Choosing moments to bound the energy of acridine in the extended Hubbard model

The molecule is C₁₃H₉N, with the SMILES c1ccc2nc3ccccc3cc2c1. Its 14 heavy atoms, numbered in that order, have one π orbital each, and the 16 bonds are 1–2–…–14, 1–14, 4–13 and 6–11. The Hamiltonian is H = −t Σ hᵢⱼ + Σ εᵢnᵢ + U Σ nᵢ↑nᵢ↓ + V Σ (nᵢ − 1)(nⱼ − 1), where hᵢⱼ = Σσ (c†ᵢσ cⱼσ + h.c.) hops along a bond. Here t = 1, U = 6 and V = 1 on the bonds, so energies are in units of t. The site energy εᵢ is −0.5 on nitrogen 5, and 0 elsewhere.

E₀ is the lowest energy of this finite lattice model with 14 π electrons. Which of seven families of constraints raise a lower bound on it most cheaply?

Bounds are rounded outwards (lower ones down, upper ones up), and in the table of candidates, shares between 1.5% and 2% are rounded down. Unless stated otherwise, gaps and percentages come from the printed numbers.

The Hückel levels are −2.473, −2, −1.537, −1.414, −1 (twice), −0.514, 0.325, 1 (twice), 1.323, 1.414, 2 and 2.377, so 14 free electrons close a shell below a gap of 0.839, at a total of −19.88. With the interaction, the best determinant found, which breaks spin symmetry with |n↑ − n↓| up to 0.86, gives E₀ ≤ −6.533, and a matrix-product state of bond dimension 200 gives E₀ ≤ −8.031. Their difference, 1.498, serves as the correlation energy.

A ground state makes the matrix ⟨A†B⟩ positive semidefinite for A, B in any list of operators, and has ⟨A†(Σnᵢ − 14)⟩ = 0, so the least ⟨H⟩ under these conditions is a lower bound. The first list has 1, cᵢσ, nᵢ, nᵢ↑nᵢ↓, cᵢ↑cᵢ↓, the spins Sᵢ and their adjoints. Averaging over spin rotations and the symmetry (1↔9, 2↔8, 3↔7, 4↔6, 10↔14, 11↔13) leaves 353 unknown moments, and the bound is −19.814. No state has the optimal moments found. They make atom 4 empty, single and double with probabilities p₀ = 0.000, p₁ = 1.000 and p₂ = 0.000, for which Cauchy–Schwarz limits √(⟨h₃₄⟩² + ⟨h₄₅⟩² + ⟨h₄,₁₃⟩²) to √(8p₁)(√p₀ + √p₂) = 0.00, yet they have √(1.071² + 1.212² + 0.970²) = 1.89.

At atom 4 the equations of motion are
  [c₄↑, H] = −c₃↑ − c₅↑ − c₁₃↑ + 6n₄↓c₄↑ + φc₄↑,
  [n₄↓c₄↑, H] = 6n₄↓c₄↑ + φn₄↓c₄↑ − (n₄↓c₃↑ − S⁻₄c₃↓ + c†₃↓c₄↑c₄↓) − (n₄↓c₅↑ − S⁻₄c₅↓ + c†₅↓c₄↑c₄↓) − (n₄↓c₁₃↑ − S⁻₄c₁₃↓ + c†₁₃↓c₄↑c₄↓),
where φ = (n₃ − 1) + (n₅ − 1) + (n₁₃ − 1) is the potential of the other atoms.
They suggest some of these seven candidates, each taken together with adjoints, spin-rotated images and i ↔ j:
- Hubbard operators: nᵢ↓cᵢ↑ on the 14 atoms
- bond hops: c†ᵢσ cⱼσ′ on the 16 bonds
- spin-dressed electrons: Sᶻᵢcⱼ↑ + S⁻ᵢcⱼ↓ on the 16 bonds
- charge-dressed electrons: nᵢcⱼ↑ on the 16 bonds
- assisted hops: Σσ (nᵢ,−σ − ½)c†ᵢσ cⱼσ on the 16 bonds
- three-site density matrices: ρ ⪰ 0 on the 22 connected triples
- stationarity conditions: ⟨[H, A†B]⟩ = 0, true of any eigenstate, for A and B of the form cᵢ↑ or nᵢ↓cᵢ↑

Each round tries every candidate left. The table gives the share of the remaining gap that it closes, and in brackets the moments that it adds. Of those that close at least 2% and a third of the round's largest share, the best per added moment is kept. A row ends when its family is kept. We stop after five rounds. Figures for sets whose bounds aren't printed use unrounded values.

candidate | round 1 | round 2 | round 3 | round 4 | round 5
Hubbard operators | 71% (141)
bond hops | 82% (548) | 46% (532) | <0.1% (498) | 17% (464) | 4% (430)
spin-dressed electrons | 0% (454) | 19% (622) | 35% (1024)
charge-dressed electrons | 58% (454) | 58% (622)
assisted hops | 41% (938) | 0.3% (902) | 0% (858) | 0% (824) | 1.6% (700)
three-site density matrices | 72% (822) | 50% (764) | 16% (640) | 28% (506)
stationarity conditions | 0% (178) | 0% (178) | 0.2% (131) | 1% (131) | 1% (111)

round | added | moments | largest block | seconds for the kept set | E₀ ≥ | gap/correlation energy
1 | Hubbard operators | 494 | 16 | 0.4 | −11.414 | 226%
2 | charge-dressed electrons | 1116 | 32 | 2.1 | −9.468 | 96%
3 | spin-dressed electrons | 2140 | 48 | 14 | −8.967 | 62%
4 | three-site density matrices | 2646 | 48 | 22 | −8.709 | 45%
5 | bond hops | 3076 | 48 | 29 | −8.685 | 44%

The spin-dressed electrons work together with the Hubbard operators: they raise the bound by under 0.001 in round 1, but by 0.650 in round 2. Once the Hubbard operators are in, the gain from bond hops falls from 9.618 to 1.547. Leaving one family out of the final set multiplies its gap by 1.79 (Hubbard operators), 1.30 (charge-dressed electrons), 1.83 (spin-dressed electrons), 1.19 (three-site density matrices) and 1.04 (bond hops).

Here are some uncertified moments of the optima found, beside the symmetry-averaged trial state's. Spin correlations are left out where the energy needn't fix them yet.

moment | round 1 | round 2 | round 5 | trial state
⟨n₁⟩ | 1.000 | 0.999 | 1.000 | 1.000
⟨n₃⟩ | 0.999 | 0.999 | 0.999 | 1.000
⟨n₄⟩ | 0.986 | 0.990 | 0.989 | 0.989
⟨n₅⟩ | 1.041 | 1.032 | 1.032 | 1.029
⟨n₁↑n₁↓⟩ | 0.095 | 0.075 | 0.080 | 0.079
⟨n₂↑n₂↓⟩ | 0.094 | 0.075 | 0.079 | 0.079
⟨n₃↑n₃↓⟩ | 0.092 | 0.072 | 0.079 | 0.077
⟨n₄↑n₄↓⟩ | 0.119 | 0.092 | 0.095 | 0.094
⟨n₅↑n₅↓⟩ | 0.114 | 0.085 | 0.096 | 0.092
⟨h₁₂⟩ | 1.038 | 0.928 | 0.858 | 0.796
⟨h₁,₁₄⟩ | 1.098 | 0.982 | 1.007 | 1.007
⟨h₂₃⟩ | 1.098 | 0.981 | 1.007 | 1.007
⟨h₃₄⟩ | 0.971 | 0.873 | 0.827 | 0.740
⟨h₄₅⟩ | 1.007 | 0.893 | 0.893 | 0.845
⟨S₁·S₂⟩ | – | – | −0.328 | −0.295
⟨S₁·S₁₄⟩ | – | – | −0.427 | −0.439
⟨S₂·S₃⟩ | – | – | −0.427 | −0.439
⟨S₃·S₄⟩ | – | – | −0.296 | −0.248

The mean occupations per one-electron orbital, each rounded on its own, are:

level | round 1 | round 2 | round 5 | trial state
−2.473 | 1.938 | 1.885 | 1.822 | 1.808
−2.000 | 1.907 | 1.835 | 1.787 | 1.767
−1.537 | 1.835 | 1.726 | 1.729 | 1.675
−1.414 | 1.829 | 1.727 | 1.721 | 1.682
−1.000 | 1.730 | 1.594 | 1.623 | 1.582
−0.514 | 1.404 | 1.301 | 1.406 | 1.391
0.325 | 0.610 | 0.710 | 0.597 | 0.612
1.000 | 0.263 | 0.401 | 0.373 | 0.418
1.323 | 0.169 | 0.278 | 0.277 | 0.324
1.414 | 0.169 | 0.270 | 0.277 | 0.318
2.000 | 0.092 | 0.162 | 0.212 | 0.232
2.377 | 0.062 | 0.117 | 0.180 | 0.192

With the multipliers checked in interval arithmetic, the families kept give −8.685 ≤ E₀ ≤ −8.031. For other values of V, here is the bracket with the first list and Hubbard operators, and the share of it that one more family closes.

V | 0 | 0.75 | 1.5 | 3 | 6
E₀ ≤ | −7.079 | −7.767 | −8.625 | −13.601 | −57.036
E₀ ≥ | −8.759 | −10.626 | −13.325 | −23.311 | −61.436
bond hops | 0% | 37% | 59% | 78% | 89%
spin-dressed electrons | 50% | 25% | 9% | 0.5% | 4%
charge-dressed electrons | 19% | 51% | 67% | 76% | 88%
assisted hops | 0% | 0.3% | 0.4% | 0.3% | 0.5%
three-site density matrices | 21% | 45% | 54% | 57% | 90%
stationarity conditions | 0% | 0% | 0% | 0% | 0%